An electron and a repulsive charge in a hard sphere with an axial octupole

In atomic units and without spin, H = ½p² + 1/r + 0.6(2z³ − 3x²z − 3y²z) in the continuum ball r < 2, with ψ = 0 at its wall. Enclose E, the lowest level with L_z = 1. Levels are counted within that sector.

Bounds are rounded outwards (lower ones and floors down, upper ones up). Gaps come from the printed numbers.

Split off U = 0.6(2z³ − 3x²z − 3y²z), which is at least −9.6 in the ball. The rest separates, and local energies bound its first levels:
level | orbital | at least | with U = −9.6
1 | 2p | 3.430 | −6.170
2 | 3d | 4.961 | −4.639
3 | 4f | 6.858 | −2.742
4 | 3p | 8.619 | −0.981
5 | 5g | 9.087 | −0.513
6 | 4d | 11.351 | 1.751
7 | 6h | 11.634 | 2.034
8 | 7i | 14.488 | 4.888
9 | 5f | 14.490 | 4.890
10 | 4p | 16.190 | 6.590
11 | 8k | 17.644 | 8.044

Try f = r(2 − r)Y(1, 1), where Y(ℓ, m) are normalized spherical harmonics with Condon–Shortley signs.
  (2z³ − 3x²z − 3y²z)Y(1, 1) = r³[−(6√5/35)Y(2, 1) + (2√30/21)Y(4, 1)], and ⟨r³⟩ = 7/3.
With ⟨½p²⟩ = 21/8 and ⟨1/r⟩ = 7/8, E ≤ 2.625 + 0.875 ≤ 3.500, and the variance is 2.932. Temple's bound E ≥ ⟨H⟩ − variance/(ρ − ⟨H⟩) needs a floor ρ under level 2 but above ⟨H⟩, and −4.639 is too low.

To raise it, replace U by sU − 9.6(1 − s), so that every level rises with s. A floor ρ for one level then stays valid at larger s. There, each negative root of (H − ρ)v = μ(H − ρ)²v in a basis gives a floor ρ + 1/μ for one of the levels below (Lehmann). With 105 polynomials, and each s chosen beforehand from their Ritz values:
s | floor used | new floors, from level 1 | seconds, given the matrices
0.1 | 8.044 for level 11 | −5.213, −3.679, −1.785, −0.031, 0.455, 2.694, 3.009, 5.776, 5.920, 7.547 | 0.006
0.25 | 7.547 for level 10 | −3.789, −2.241, −0.358, 1.363, 1.929, 4.065, 4.513, 7.105, 7.463 | 0.005
0.45 | 7.105 for level 8 | −1.911, −0.328, 1.527, 3.182, 3.915, 5.864, 6.541 | 0.004
0.5 | 6.541 for level 7 | −1.445, 0.149, 1.995, 3.633, 4.412, 6.312 | 0.004
0.65 | 6.312 for level 6 | −0.056, 1.578, 3.392, 4.980, 5.902 | 0.004
0.7 | 5.902 for level 5 | 0.404, 2.053, 3.855, 5.428 | 0.005
0.85 | 5.428 for level 4 | 1.778, 3.473, 5.236 | 0.004
1 | 5.236 for level 3 | 3.140, 4.884 | 0.004
With ρ = 4.884 as the floor for level 2, the single function f gives E ≥ 3.5000 − 2.932/1.384 ≥ 1.3. Three orthogonal functions, each normalized, do better:
function | row of H | row of H² | coefficient
r(2 − r)Y(1, 1) | 3.500, −0.605, 0.876 | 15.18, −6.03, 13.09 | 10
r²(2 − r)Y(2, 1) | −0.605, 5.250, 0 | −6.03, 37.39, 0.10 | 2
r⁴(2 − r)Y(4, 1) | 0.876, 0, 10.400 | 13.09, 0.10, 166.77 | −1
That mixture has ⟨H⟩ ≈ 339.68/105 ≈ 3.235, ⟨H²⟩ ≈ 1330.93/105 ≈ 12.68 and variance 2.21, so 1.8 ≤ E ≤ 3.3.

Lehmann's lower bound is Temple's for the best mixture. Here it and Ritz's upper bound use polynomials in r, x, y and z that vanish at the wall, and Δ ≈ 1.74 is the distance to level 2.
degree | functions | Lehmann from 4.884 | Ritz | gap/Δ | seconds, given the matrices
2 | 1 | 1.3 | 3.6 | 1.3 | 0.002
3 | 3 | 2.38 | 3.31 | 0.53 | 0.003
4 | 6 | 2.79 | 3.26 | 0.27 | 0.003
5 | 10 | 2.94 | 3.17 | 0.13 | 0.004
6 | 15 | 3.118 | 3.145 | 0.016 | 0.004
8 | 28 | 3.1311 | 3.1412 | 0.0058 | 0.004
10 | 45 | 3.14035 | 3.14062 | 1.6e-4 | 0.004
12 | 66 | 3.1405885 | 3.1405984 | 5.7e-6 | 0.008
15 | 105 | 3.140598057 | 3.140598126 | 4.0e-8 | 0.01
The first floor, −4.639, is below E itself.

The best function has ⟨2z³ − 3x²z − 3y²z⟩ ≈ −0.923 (f has 0), and its largest weights are 0.8896 on Y(1, 1), 0.0927 on Y(2, 1), 0.0167 on Y(4, 1), 8.5e-4 on Y(5, 1) and 1.4e-4 on Y(7, 1) (uncertified).

Scaling the applied field:
factor | steps in s | level 2's floor before | after | lower | upper
0.1 | 1 | 4.001 | 4.961 | 3.42735 | 3.42736
0.3 | 2 | 2.081 | 4.958 | 3.40307 | 3.40308
0.7 | 5 | −1.759 | 4.933 | 3.28486 | 3.28487
1 | 8 | −4.639 | 4.884 | 3.14059 | 3.14060
At factor 1.3 no bound was found.